A one-dimensional cluster A₂B₂C with contact forces

The real line holds two bosons A of mass 9, two bosons B of mass 1 and one particle C of mass 3. H = Σpᵢ²/2mᵢ + Σgᵢⱼδ(xᵢ − xⱼ) over ten pairs (ħ = 1), where g(AA) = −1, g(AB) = −3, g(AC) = −1, g(BB) = −3 and g(BC) = 1. Is A₂B₂C stable, and where is the bottom E of its spectrum?

Decimal bounds are rounded outwards (lower ones down, upper ones up). Percentages come from the printed bounds.

A pair of reduced mass μ has the cusp exp(−κ|x|), with κ = −μg: κ(AA) = 1 × 9/2 = 9/2, κ(AB) = 3 × 9/10 = 27/10, κ(AC) = 1 × 9/4 = 9/4, κ(BB) = 3 × 1/2 = 3/2 and κ(BC) = −1 × 3/4 = −3/4. So A₂ is bound at −½ × 9/2 × 1 = −9/4, AB is bound at −½ × 27/10 × 3 = −81/20, AC is bound at −½ × 9/4 × 1 = −9/8 and B₂ is bound at −½ × 3/2 × 3 = −9/4.

Hall–Post: the internal kinetic energy is the sum of the pairs' relative ones with weights (mᵢ + mⱼ)/23, and each weight divides that pair's energy. Dropping the BC repulsion leaves E ≥ −(9/4)/(18/23) − 4 × (81/20)/(10/23) − 2 × (9/8)/(12/23) − (9/4)/(2/23) = −28129/400 = −70.3225.

Barta: E is at least the least Hψ/ψ of any positive ψ. The product ψ of the ten cusps cancels every δ, and decays in each gap at the rate a = Σκ of the pairs spanning it. With vᵢ = −∂ᵢ ln ψ/mᵢ, the 16 orderings up to reflection have
ordering | a | v | Hψ/ψ = −Σ½mv² | probability, rounded to sum to 1
AABBC | 243/20, 153/10, 213/20, 3 | −27/20, −7/20, 93/20, 153/20, 1 | −2013/40 | 0.0595
AABCB | 243/20, 153/10, 213/20, 123/20 | −27/20, −7/20, 93/20, 3/2, 123/20 | −837/20 | 0.0290
AACBB | 243/20, 153/10, 93/10, 123/20 | −27/20, −7/20, 2, 63/20, 123/20 | −309/8 | 0.0332
ABABC | 243/20, 129/10, 213/20, 3 | −27/20, −3/4, 1/4, 153/20, 1 | −1581/40 | 0.0705
ABACB | 243/20, 129/10, 213/20, 123/20 | −27/20, −3/4, 1/4, 3/2, 123/20 | −621/20 | 0.0344
ABBAC | 243/20, 129/10, 213/20, 3 | −27/20, −3/4, 9/4, 17/20, 1 | −3153/200 | 0.0705
ABBCA | 243/20, 129/10, 213/20, 243/20 | −27/20, −3/4, 9/4, −1/2, 27/20 | −1959/100 | 0.0174
ABCAB | 243/20, 129/10, 129/10, 123/20 | −27/20, −3/4, 0, 3/4, 123/20 | −1197/40 | 0.0284
ABCBA | 243/20, 129/10, 129/10, 243/20 | −27/20, −3/4, 0, 3/4, 27/20 | −3393/200 | 0.0072
ACABB | 243/20, 213/20, 93/10, 123/20 | −27/20, 1/2, 3/20, 63/20, 123/20 | −651/20 | 0.0477
ACBAB | 243/20, 213/20, 129/10, 123/20 | −27/20, 1/2, −9/4, 3/4, 123/20 | −651/20 | 0.0344
BAABC | 123/20, 129/10, 213/20, 3 | −123/20, −3/4, 1/4, 153/20, 1 | −10497/200 | 0.1393
BAACB | 123/20, 129/10, 213/20, 123/20 | −123/20, −3/4, 1/4, 3/2, 123/20 | −4401/100 | 0.0680
BABAC | 123/20, 129/10, 213/20, 3 | −123/20, −3/4, 9/4, 17/20, 1 | −1149/40 | 0.1393
BACAB | 123/20, 129/10, 129/10, 123/20 | −123/20, −3/4, 0, 3/4, 123/20 | −8577/200 | 0.0280
BBAAC | 123/20, 93/10, 213/20, 3 | −123/20, −63/20, −3/20, 17/20, 1 | −1149/40 | 0.1932
The least value, in BAABC, proves E ≥ −10497/200 = −52.4850. The probabilities go as 1/Πa, halved for ABCBA and BACAB with no separate mirror image, and averaging with their unrounded values gives E ≤ −35.4963.

The v need not be a gradient. Squaring ∂ᵢ + mᵢvᵢ proves E ≥ −max Σ½mv² whenever the separation speeds of two neighbours, before and after their exchange, add up to at least −2g: 2 for AA, 6 for AB, 2 for AC, 6 for BB and −2 for BC. The optimum rounds to this, with v reversed and negated in mirror images.
ordering | v | Σ½mv²
AABBC | −1.15, −0.15, 3.91, 6.91, 0.26 | 37.672
AABCB | −1.29, −0.29, 4.32, 1.33, 5.98 | 37.73165
AACBB | −1.34, −0.34, 2.04, 3.03, 6.03 | 37.6137
ABABC | −1.64, −1.02, 0.92, 6.48, 0.32 | 37.581
ABACB | −1.68, −0.9, 0.49, 1.87, 6.03 | 37.61205
ABBAC | −2.07, −1.62, 1.38, 1.82, 0.84 | 37.51065
ABBCA | −1.85, −0.66, 2.34, −0.98, 2 | 37.79745
ABCAB | −1.71, −0.73, 0.35, 0.97, 6.3 | 37.6877
ABCBA | −1.99, −1.32, 0, 1.32, 1.99 | 37.3833
ACABB | −1.6, 0.69, 0.31, 3.27, 6.27 | 37.6695
ACBAB | −1.71, 1, −2.08, 0.96, 5.77 | 37.6153
BAABC | −5.93, −0.55, 0.45, 5.95, 0.28 | 37.6738
BAACB | −5.94, −0.72, 0.28, 1.56, 5.23 | 37.65425
BABAC | −6.61, −1.06, 0.95, 1.45, 0.74 | 37.63615
BACAB | −5.74, −0.72, 0, 0.72, 5.74 | 37.6132
BBAAC | −7, −4, −0.01, 0.99, 0.7 | 37.6459
In BAABC, for instance, BA has 5.38 + 0.62 = 6 with ABABC, AA has 2 × 1 = 2, AB has 5.5 + 0.5 = 6 with BABAC and BC has −5.67 + 3.67 = −2 with BAACB. Hence E ≥ −37.79745.

For an upper bound, let the rate in a gap depend freely on the two groups that it separates: a = 12.9 for A–AB₂C, 6.2 for B–A₂BC, 1.8 for C–A₂B₂, 12.9 for A₂–B₂C, 13.8 for AB–ABC, 12.4 for AC–AB₂, 10.1 for B₂–A₂C and 8.5 for BC–A₂B.
ordering | probability, rounded to sum to 1 | v | Σ½mv² | contacts Σga
AABBC | 0.1004 | −43/30, 0, 4.4, 6.7, 0.6 | 41.91 | −12.9 − 38.7 − 25.5 + 1.8 = −75.3
AABCB | 0.0292 | −43/30, 0, 4.4, 23/30, 6.2 | 39.03 | −12.9 − 38.7 + 8.5 + 6.2 = −36.9
AACBB | 0.0245 | −43/30, 0, 14/15, 3.9, 6.2 | 37.38 | −12.9 − 12.9 + 10.1 − 18.6 = −34.3
ABABC | 0.0939 | −43/30, −0.9, 53/90, 6.7, 0.6 | 34.20 | −38.7 − 41.4 − 25.5 + 1.8 = −103.8
ABACB | 0.0273 | −43/30, −0.9, 53/90, 23/30, 6.2 | 31.31 | −38.7 − 41.4 − 8.5 + 6.2 = −82.4
ABBAC | 0.0644 | −43/30, −0.9, 1.4, 53/45, 0.6 | 17.41 | −38.7 − 41.4 − 37.2 − 1.8 = −119.1
ABBCA | 0.0090 | −43/30, −0.9, 1.4, −1/6, 43/30 | 19.92 | −38.7 − 41.4 + 12.4 − 12.9 = −80.6
ABCAB | 0.0168 | −43/30, −0.9, 0, 38/45, 6.2 | 32.08 | −38.7 + 13.8 − 13.8 − 18.6 = −57.3
ABCBA | 0.0040 | −43/30, −0.9, 0, 0.9, 43/30 | 19.30 | −38.7 + 13.8 + 13.8 − 38.7 = −49.8
ACABB | 0.0255 | −43/30, 1/6, 23/90, 3.9, 6.2 | 36.41 | −12.9 − 12.4 − 30.3 − 18.6 = −74.2
ACBAB | 0.0187 | −43/30, 1/6, −1.4, 38/45, 6.2 | 32.70 | −12.9 + 12.4 − 41.4 − 18.6 = −60.5
BAABC | 0.1953 | −6.2, −38/45, 53/90, 6.7, 0.6 | 46.97 | −18.6 − 13.8 − 25.5 + 1.8 = −56.1
BAACB | 0.0567 | −6.2, −38/45, 53/90, 23/30, 6.2 | 44.09 | −18.6 − 13.8 − 8.5 + 6.2 = −34.7
BABAC | 0.1339 | −6.2, −38/45, 1.4, 53/45, 0.6 | 30.19 | −18.6 − 41.4 − 37.2 − 1.8 = −99
BACAB | 0.0175 | −6.2, −38/45, 0, 38/45, 6.2 | 44.86 | −18.6 − 13.8 − 13.8 − 18.6 = −64.8
BBAAC | 0.1829 | −6.2, −3.9, −23/90, 53/45, 0.6 | 33.90 | −18.6 − 30.3 − 12.4 − 1.8 = −63.1
The unrounded entries give E ≤ −36.4165, and sums of 3, 8 and 24 such functions, with identical particles told apart and then symmetrized, give −36.5565, −36.7109 and −36.8138 (3.9 s).

Against E ≤ −36.8138, relative gaps are 91% for Hall–Post, 43% for Barta and 2.3% for the unrounded v, whose bound is −37.6444 (40 ms). Dropping the BC repulsion lowers that to −41.238.

The same bound on the fragments gives thresholds of at least −37.2105 for C + A₂B₂, at least −17.0596 for B + A₂BC, at least −15.0849 for BC + A₂B, at least −15.0193 for AC + AB₂, at least −13.8943 for A + AB₂C, at least −8.3994 for AB + ABC, at least −8.1682 for B₂ + A₂C and at least −4.5001 for A₂ + B₂C. The upper bound is not below the value for C + A₂B₂, so stability is left open.